Pairing of 11 active neutrons in the orbits above ²⁰⁸Pb: quasi-spin bounds

Above a frozen core, the model keeps three levels (g9/2, i11/2, j15/2) at ε = 0, 0.8, 1.4 MeV, with room for 5, 6, 8 time-reversed pairs. Of the 11 neutrons, one in i11/2 stays unpaired (seniority 1), and its fixed energy 0.8 is left out. With p_j pairs in level j, and S₊ = Σ S_j₊ creating a pair in any state,
H = 1.6 p₂ + 2.8 p₃ − G S₊S₋, G = 0.08 MeV.
Bound the lowest energy E in this sector.

Bounds are rounded outwards (lower ones down, upper ones up), and the terms that go into them to the safe side. Gaps come from the printed numbers, unless stated otherwise.

Blocking leaves Ω = 5, 5, 8 places for 5 pairs. The levels are quasi-spins 5/2, 5/2, 4, with S_j₊S_j₋ = p_j(Ω_j − p_j + 1). The Fermi sea p = (5, 0, 0) gives E ≤ 0 − 0.08·(5·1) = −0.4. The total quasi-spin is ≤ 9, so its Casimir gives S₊S₋ ≤ 5·14 = 70 and E ≥ 0 − 0.08·70 = −5.6. The state φ that attains 70 fills each level to 5/18, and has energy (5/18)·30.4 − 5.6 ≤ 2.845.

Schur complement. The state φ draws 5 of 18 places without replacement, so its energy variance is (5·13/17)·[75.52/18 − (30.4/18)²] ≤ 5.1359. Orthogonal to φ the quasi-spin is ≤ 8, so S₊S₋ ≤ 4·13 and H ≥ 0 − 0.08·52 = −4.16. With φ's energy rounded down, the lower root of (2.8444 − E)(−4.16 − E) = 5.1359 gives E ≥ −4.830.

Barta. No off-diagonal element of H is positive, so E is at least the least local energy Hψ/ψ of any ψ > 0. With the amplitude Π x_j^p_j on each placement of the 5 pairs, Hψ/ψ = Σ 2ε_j p_j − G[5 + (Σ p_j/x_j)(Σ (Ω_j − p_j) x_j)]. For x = 1, 0.283, 0.184, the five lowest of the 21 fillings p and the highest are
(5, 0, 0): 0 − 0.08·(5 + 5·2.887) ≥ −1.555
(0, 5, 0): 8 − 0.08·(5 + 17.6679·6.472) ≥ −1.548
(0, 0, 5): 14 − 0.08·(5 + 27.174·6.967) ≥ −1.546
(0, 4, 1): 9.2 − 0.08·(5 + 19.5691·6.571) ≥ −1.488
(0, 1, 4): 12.8 − 0.08·(5 + 25.2727·6.868) ≥ −1.486
(2, 0, 3): 8.4 − 0.08·(5 + 18.3044·5.335) ≥ 0.187
So E ≥ −1.555.

Two-level pieces. Write H as a sum of two pieces, each with one step of the spectrum and a share of G, so that E is at least the sum of their minima. With q pairs above level k, a piece is tridiagonal in q, for two quasi-spins that Perron–Frobenius makes maximal.
k | piece | quasi-spins | q | lowest ≥
1 | 1.6 q − 0.0672 S₊S₋ | 5/2, 13/2 | 0 to 5 | −0.9275
2 | 1.2 q − 0.0128 S₊S₋ | 5, 4 | 0 to 5 | −0.4188
Piece 1 has diagonal (−0.336, 0.1888, 0.9824, 2.0448, 3.376, 4.976) and off-diagonal −0.0672·(√65, √192, √297, √320, 15). Shifted by 0.9275, its pivots are 0.592, 0.620, 0.512, 0.351, 0.181, 0.30 > 0.
Piece 2 has diagonal (−0.384, 0.7392, 1.9136, 3.1392, 4.416, 5.744) and off-diagonal −0.0128·(√240, √392, √432, √360, √200). Shifted by 0.4188, its pivots are 0.0348, 0.0281, 0.0443, 1.96, 4.80, 6.2 > 0.
Summing both, E ≥ −1.347.

Cauchy–Schwarz. With weights w = 0.452, 0.297, 0.251 of sum 1, S₊S₋ ≤ Σ S_j₊S_j₋/w_j, so H ≥ Σ f_j(p_j) with convex f_j:
f₁ = −(0.08/0.452) p(6 − p), increments −0.885, −0.531, −0.177, 0.177, 0.531
f₂ = 1.6 p − (0.08/0.297) p(6 − p), increments 0.253, 0.792, 1.331, 1.869, 2.408
f₃ = 2.8 p − (0.08/0.251) p(9 − p), increments 0.250, 0.888, 1.525, 2.163, 2.800, 3.437, 4.075, 4.712
The 5 smallest increments end at 0.250 (next: 0.253) and give p = (4, 0, 1), so E ≥ −1.416 + 0 + 0.2501 ≥ −1.166.

The projected BCS state (S₁₊ + 0.16 S₂₊ + 0.086 S₃₊)⁵|blocked⟩/5! has a squared norm of about 2.10, the t⁵ coefficient of (1 + t)⁵ (1 + 0.0256 t)⁵ (1 + 0.007396 t)⁸. It has ⟨p⟩ ≈ 4.39, 0.410, 0.196 and, from unrounded values, Σ 2ε_j⟨p_j⟩ ≤ 1.20434 and ⟨S₊S₋⟩ ≥ 26.12161, so E ≤ 1.20434 − 0.08·26.12161 ≤ −0.8853. Barta's least and greatest local energies Hψ/ψ for a converged ψ > 0 (21 components, 8 ms) give −0.9113 ≤ E ≤ −0.9112, with ⟨p⟩ ≈ 4.39, 0.404, 0.203. That upper bound is a gain of 0.5112 MeV on the sea, of which this projected state misses 5.1%.

The column G = 0.08 gives the gap from each lower bound above to −0.9112, as a share of that gain. The other two use their own gains, and retuned, unrounded bounds.
method | G = 0.02 | G = 0.08 | G = 0.32 | time
Casimir | 9109% | 917% | 57% | <1 ms
Schur | 10752% | 767% | 23% | <1 ms
Barta | 353% | 126% | 2.4% | 20 ms
two-level pieces | 45% | 85% | 1.9% | 10 ms
Cauchy–Schwarz | 0.15% | 50% | 21% | 30 ms